Can one electron bind four equal nuclei as a chain with a short middle bond, in a δ state? Bounding the critical charge with a few certificates

An electron moves around these fixed nuclei, whose positions in bohr are R times these (x, y, z):
  1: charge 1 at (0, 0, −1.8)
  2: charge 1 at (0, 0, −0.5)
  3: charge 1 at (0, 0, 0.5)
  4: charge 1 at (0, 0, 1.8)
E(R) is the lowest level that is odd in x and y. In atomic units, without the constant repulsion between the nuclei, H = −∇²/2 + V, where V is the sum over the nuclei of −(charge)/(distance from the nucleus). The lowest such state is χ = xy times a positive function, as it has no nodes beyond those that its symmetry forces. Since ∇²χ = 0, ∇²(χf) = χΔf, where Δf = ∇²f + 2∇χ·∇f/χ.

The nuclei repel with an energy C/R, where C, the sum of their inverse distances at R = 1, is just over 3.685. If every nucleus has charge Z ≤ 2 instead, and all distances are divided by Z, the total energy is Z²(E(R) + ZC/R). An atom and bare nuclei far apart have −Z²/18 in this symmetry. So the shape is bound only if
  ZC < −R(E(R) + 1/18).
Variational calculations with many Gaussians, for R up to 54, find the right side largest at the end of that range, where E ≈ −0.0961 makes it 2.189 (computed). So the condition can be met at least up to about Z = 0.594. The task is to prove, without a basis set, that the right side is at most K = 2.25 for every R up to 200.

A few values of R are enough. With lengths in units of R, R²H is the kinetic energy plus R times a fixed potential, so R²E(R) is a minimum of linear functions of R. It is therefore concave, and lies above its chords. It is 0 at R = 0. The claim is that it lies above the parabola −R²/18 − KR. If a proved bound E ≥ e puts it above by a margin
  m = R²(1/18 + e) + KR,
call √(18m) that point's radius. The chord between two points R₁ < R₂ stays above the parabola if R₂ − R₁ is at most the sum of their radii, since the tangent from each point touches the parabola one radius away. So it is enough to cover the range from 0 to 200 with intervals of these radii, the last of them centred at 200 or beyond.

The local energy of φ = χ exp(−S) is
  W = Hφ/φ = V + ΔS/2 − |∇S|²/2.
For any state ψ of this symmetry, integration by parts gives ⟨ψ|H − W|ψ⟩ = ∫|∇ψ − ψ∇φ/φ|²/2 ≥ 0, so E ≥ inf W (Barta's inequality). Here S must be finite inside the region. It may have cusps, but no kink across a surface, which would add a delta function to W. “Proved” means that W ≥ the bound was verified for all configurations by interval arithmetic on boxes, with 1/r as a coordinate far away, and with each pole bounded through its coefficient. Proved bounds on E, and their radii, are rounded down.

Terms that are alike share a coefficient, and are written as sums:
  Σ is over all the nuclei
  Σ_A is over nuclei 1 and 4
  Σ_B is over nuclei 2 and 3
  Σ_K is over the pair (2, 3), 1.0R apart
  Σ_L is over the pairs (1, 2) and (4, 3), 1.3R apart
Inside a sum, a is the electron's distance from the first nucleus and b from the second. So |∇a| = 1 and Δa = 6/a, and c = ∇a·∇b is the cosine of the angle between the directions to the two nuclei. Also r² = x² + y² + z².

Each new term in S comes from a scan of simple ones, with constants sized from the charges and the variational calculation at that R. Every candidate in turn is added, with all the coefficients roughly optimized, and one is picked by how much of the gap to the computed E it closes, with a penalty for its length. The other candidates shown are sampled afterwards, favouring those that gain, but leaving out any that beat it or nearly tie.

Round 1. Try R = 16. There E ≈ −0.1886 (computed), which would allow a radius of 5.9. With only the terms Σ_A(a) and Σ_B(a), S loses too much of the margin. Try about 30 candidates for another term, including these:
  term | best bound | radius
  ln(2 Σ_A(exp(−0.6a)) + Σ_B(exp(−0.6a))) | −0.2209 | none
  ln(0.5 Σ_A(exp(−0.15a)) + Σ_B(exp(−0.15a))) | −0.1903 | 5.2
  ln(Σ(exp(−0.6a))) | −0.2210 | none
Keep ln(0.5 Σ_A(exp(−0.15a)) + Σ_B(exp(−0.15a))).
With S = 0.06 Σ_A(a) + 0.03 Σ_B(a) − 2.3 ln(0.5 Σ_A(exp(−0.15a)) + Σ_B(exp(−0.15a))), E ≥ −0.1906 is proved.
So m = 16²(1/18 − 0.1906) + 2.25×16 ≈ 1.43, and the radius is at least 5, which reaches from 11 to 21. That leaves a hole between 0 and 11.

Round 2. Try R = 6, inside the hole. There E ≈ −0.346 (computed), which would allow a radius of 7.4.
With S = 0.06 Σ_A(a) + 0.002 Σ_B(a) − 4 ln(0.5 Σ_A(exp(−0.15a)) + Σ_B(exp(−0.15a))), E ≥ −0.352 is proved.
So m = 6²(1/18 − 0.352) + 2.25×6 ≈ 2.83, and the radius is at least 7.1, which reaches from 0 to 13.1. The intervals now reach R = 21.

Round 3. Step beyond the intervals by about the last radius, and try R = 27. There E ≈ −0.1357 (computed), which would allow a radius of 6.5.
With S = 0.04 Σ_A(a) + 0.016 Σ_B(a) − 2.16 ln(0.5 Σ_A(exp(−0.15a)) + Σ_B(exp(−0.15a))), E ≥ −0.1368 is proved.
So m = 27²(1/18 − 0.1368) + 2.25×27 ≈ 1.52, and the radius is at least 5.2, which reaches from 21.8 to 32.2. That leaves a hole between 21 and 21.8.

Round 4. Try R = 21.4, inside the hole. There E ≈ −0.1564 (computed), which would allow a radius of 6.0.
With S = 0.05 Σ_A(a) + 0.02 Σ_B(a) − 2.2 ln(0.5 Σ_A(exp(−0.15a)) + Σ_B(exp(−0.15a))), E ≥ −0.1579 is proved.
So m = 21.4²(1/18 − 0.1579) + 2.25×21.4 ≈ 1.28, and the radius is at least 4.8, which reaches from 16.6 to 26.2. The intervals now reach R = 32.2.

Round 5. Step beyond the intervals by about the last radius, and try R = 36. There E ≈ −0.1159 (computed), which would allow a radius of 7.1.
With S = 0.022 Σ_A(a) + 0.012 Σ_B(a) − 2.16 ln(0.5 Σ_A(exp(−0.15a)) + Σ_B(exp(−0.15a))), E ≥ −0.1164 is proved.
So m = 36²(1/18 − 0.1164) + 2.25×36 ≈ 2.15, and the radius is at least 6.2, which reaches from 29.8 to 42.2. The intervals now reach R = 42.2.

Round 6. Step beyond the intervals by about the last radius, and try R = 48. There E ≈ −0.10103 (computed), which would allow a radius of 7.6.
With S = 0.016 Σ_A(a) + 0.009 Σ_B(a) − 2.17 ln(0.5 Σ_A(exp(−0.15a)) + Σ_B(exp(−0.15a))), E ≥ −0.10166 is proved.
So m = 48²(1/18 − 0.10166) + 2.25×48 ≈ 1.78, and the radius is at least 5.6, which reaches from 42.4 to 53.6. That leaves a hole between 42.2 and 42.4.

Round 7. Try R = 42.3, inside the hole. There E ≈ −0.10704 (computed), which would allow a radius of 7.4.
With S = 0.017 Σ_A(a) + 0.01 Σ_B(a) − 2.17 ln(0.5 Σ_A(exp(−0.15a)) + Σ_B(exp(−0.15a))), E ≥ −0.10761 is proved.
So m = 42.3²(1/18 − 0.10761) + 2.25×42.3 ≈ 2.03, and the radius is at least 6, which reaches from 36.3 to 48.3. The intervals now reach R = 53.6.

Round 8. Step beyond the intervals by about the last radius, and try R = 59. There E ≈ −0.09267 (computed), which would allow a radius of 8.0. The terms so far give at best −0.09353 (computed), which loses too much of the margin. Try about 100 candidates for another term, including these:
  term | best bound | radius
  Σ_A(a²/(30 + a)) | −0.09315 | 5.8
  1/Σ(1/(50 + a)) | −0.09287 | 7.2
  Σ_K((a − b)⁴) | −0.09281 | 7.4
  Σ_K(ln(200 + (a − b)²)) | −0.09278 | 7.6
Keep Σ_K(ln(200 + (a − b)²)).
With S = 0.01 Σ_A(a) − 0.0036 Σ_B(a) − 2.3 ln(0.5 Σ_A(exp(−0.15a)) + Σ_B(exp(−0.15a))) + 0.24 Σ_K(ln(200 + (a − b)²)), E ≥ −0.09283 is proved.
So m = 59²(1/18 − 0.09283) + 2.25×59 ≈ 3.00, and the radius is at least 7.3, which reaches from 51.7 to 66.3. The intervals now reach R = 66.3.

Round 9. Step beyond the intervals by about the last radius, and try R = 73. There E ≈ −0.08561 (computed), which would allow a radius of 8.6.
With S = 0.009 Σ_A(a) − 0.0037 Σ_B(a) − 2.29 ln(0.5 Σ_A(exp(−0.15a)) + Σ_B(exp(−0.15a))) + 0.24 Σ_K(ln(200 + (a − b)²)), E ≥ −0.08574 is proved.
So m = 73²(1/18 − 0.08574) + 2.25×73 ≈ 3.40, and the radius is at least 7.8, which reaches from 65.2 to 80.8. The intervals now reach R = 80.8.

Round 10. Step beyond the intervals by about the last radius, and try R = 88. There E ≈ −0.08052 (computed), which would allow a radius of 9.2.
With S = 0.01 Σ_A(a) − 0.0026 Σ_B(a) − 2.271 ln(0.5 Σ_A(exp(−0.15a)) + Σ_B(exp(−0.15a))) + 0.21 Σ_K(ln(200 + (a − b)²)), E ≥ −0.08074 is proved.
So m = 88²(1/18 − 0.08074) + 2.25×88 ≈ 2.97, and the radius is at least 7.3, which reaches from 80.7 to 95.3. The intervals now reach R = 95.3.

Round 11. Step beyond the intervals by about the last radius, and try R = 102. There E ≈ −0.07711 (computed), which would allow a radius of 9.7. The terms so far give at best −0.077408 (computed), which loses too much of the margin. Try about 120 candidates for another term, including these:
  term | best bound | radius
  Σ_L(ln(20 + (a − b)²)) | −0.077159 | 9.2
  √(200 + r²) | −0.077179 | 9.0
  Σ_L(ln(a + b)) | −0.077174 | 9.1
  z²/√(200 + r²) | −0.077394 | 6.4
Keep Σ_L(ln(20 + (a − b)²)).
With S = 0.004 Σ_A(a) − 0.002 Σ_B(a) − 2.273 ln(0.5 Σ_A(exp(−0.15a)) + Σ_B(exp(−0.15a))) + 0.23 Σ_K(ln(200 + (a − b)²)) + 0.05 Σ_L(ln(20 + (a − b)²)), E ≥ −0.07719 is proved.
So m = 102²(1/18 − 0.07719) + 2.25×102 ≈ 4.42, and the radius is at least 8.9, which reaches from 93.1 to 110.9. The intervals now reach R = 110.9.

Round 12. Step beyond the intervals by about the last radius, and try R = 120. There E ≈ −0.07389 (computed), which would allow a radius of 10.
With S = 0.004 Σ_A(a) − 0.0018 Σ_B(a) − 2.266 ln(0.5 Σ_A(exp(−0.15a)) + Σ_B(exp(−0.15a))) + 0.23 Σ_K(ln(200 + (a − b)²)) + 0.06 Σ_L(ln(20 + (a − b)²)), E ≥ −0.07395 is proved.
So m = 120²(1/18 − 0.07395) + 2.25×120 ≈ 5.12, and the radius is at least 9.6, which reaches from 110.4 to 129.6. The intervals now reach R = 129.6.

Round 13. Step beyond the intervals by about the last radius, and try R = 138. There E ≈ −0.07151 (computed), which would allow a radius of 11.
With S = 0.002 Σ_A(a) − 0.0016 Σ_B(a) − 2.262 ln(0.5 Σ_A(exp(−0.15a)) + Σ_B(exp(−0.15a))) + 0.23 Σ_K(ln(200 + (a − b)²)) + 0.07 Σ_L(ln(20 + (a − b)²)), E ≥ −0.07155 is proved.
So m = 138²(1/18 − 0.07155) + 2.25×138 ≈ 5.90, and the radius is at least 10.3, which reaches from 127.7 to 148.3. The intervals now reach R = 148.3.

Round 14. Step beyond the intervals by about the last radius, and try R = 157. There E ≈ −0.06958 (computed), which would allow a radius of 12.
With S = 0.0008 Σ_A(a) − 0.0015 Σ_B(a) − 2.258 ln(0.5 Σ_A(exp(−0.15a)) + Σ_B(exp(−0.15a))) + 0.23 Σ_K(ln(200 + (a − b)²)) + 0.08 Σ_L(ln(20 + (a − b)²)), E ≥ −0.06961 is proved.
So m = 157²(1/18 − 0.06961) + 2.25×157 ≈ 6.82, and the radius is at least 11, which reaches from 146 to 168. The intervals now reach R = 168.

Round 15. Step beyond the intervals by about the last radius, and try R = 178. There E ≈ −0.06793 (computed), which would allow a radius of 12.
With S = 0.001 Σ_A(a) − 0.0013 Σ_B(a) − 2.254 ln(0.5 Σ_A(exp(−0.15a)) + Σ_B(exp(−0.15a))) + 0.23 Σ_K(ln(200 + (a − b)²)) + 0.08 Σ_L(ln(20 + (a − b)²)), E ≥ −0.06796 is proved.
So m = 178²(1/18 − 0.06796) + 2.25×178 ≈ 7.48, and the radius is at least 11.6, which reaches from 166.4 to 189.6. The intervals now reach R = 189.6.

Round 16. The end of the range needs a certificate of its own, so try R = 200. There E ≈ −0.06657 (computed), which would allow a radius of 13.
With S = −0.0012 Σ_B(a) − 2.251 ln(0.5 Σ_A(exp(−0.15a)) + Σ_B(exp(−0.15a))) + 0.23 Σ_K(ln(200 + (a − b)²)) + 0.09 Σ_L(ln(20 + (a − b)²)), E ≥ −0.06659 is proved.
So m = 200²(1/18 − 0.06659) + 2.25×200 ≈ 8.62, and the radius is at least 12.4, which reaches from 187.6 to 212.4. The intervals now reach R = 212.4.

These 16 certificates prove E(R) ≥ −1/18 − 2.25/R for all R ≤ 200. So at none of those sizes can one electron bind this shape if 0.611 ≤ Z ≤ 2, where the lower end is just over K/C. In particular, H₄³⁺ is not bound in this shape and state at any of these sizes.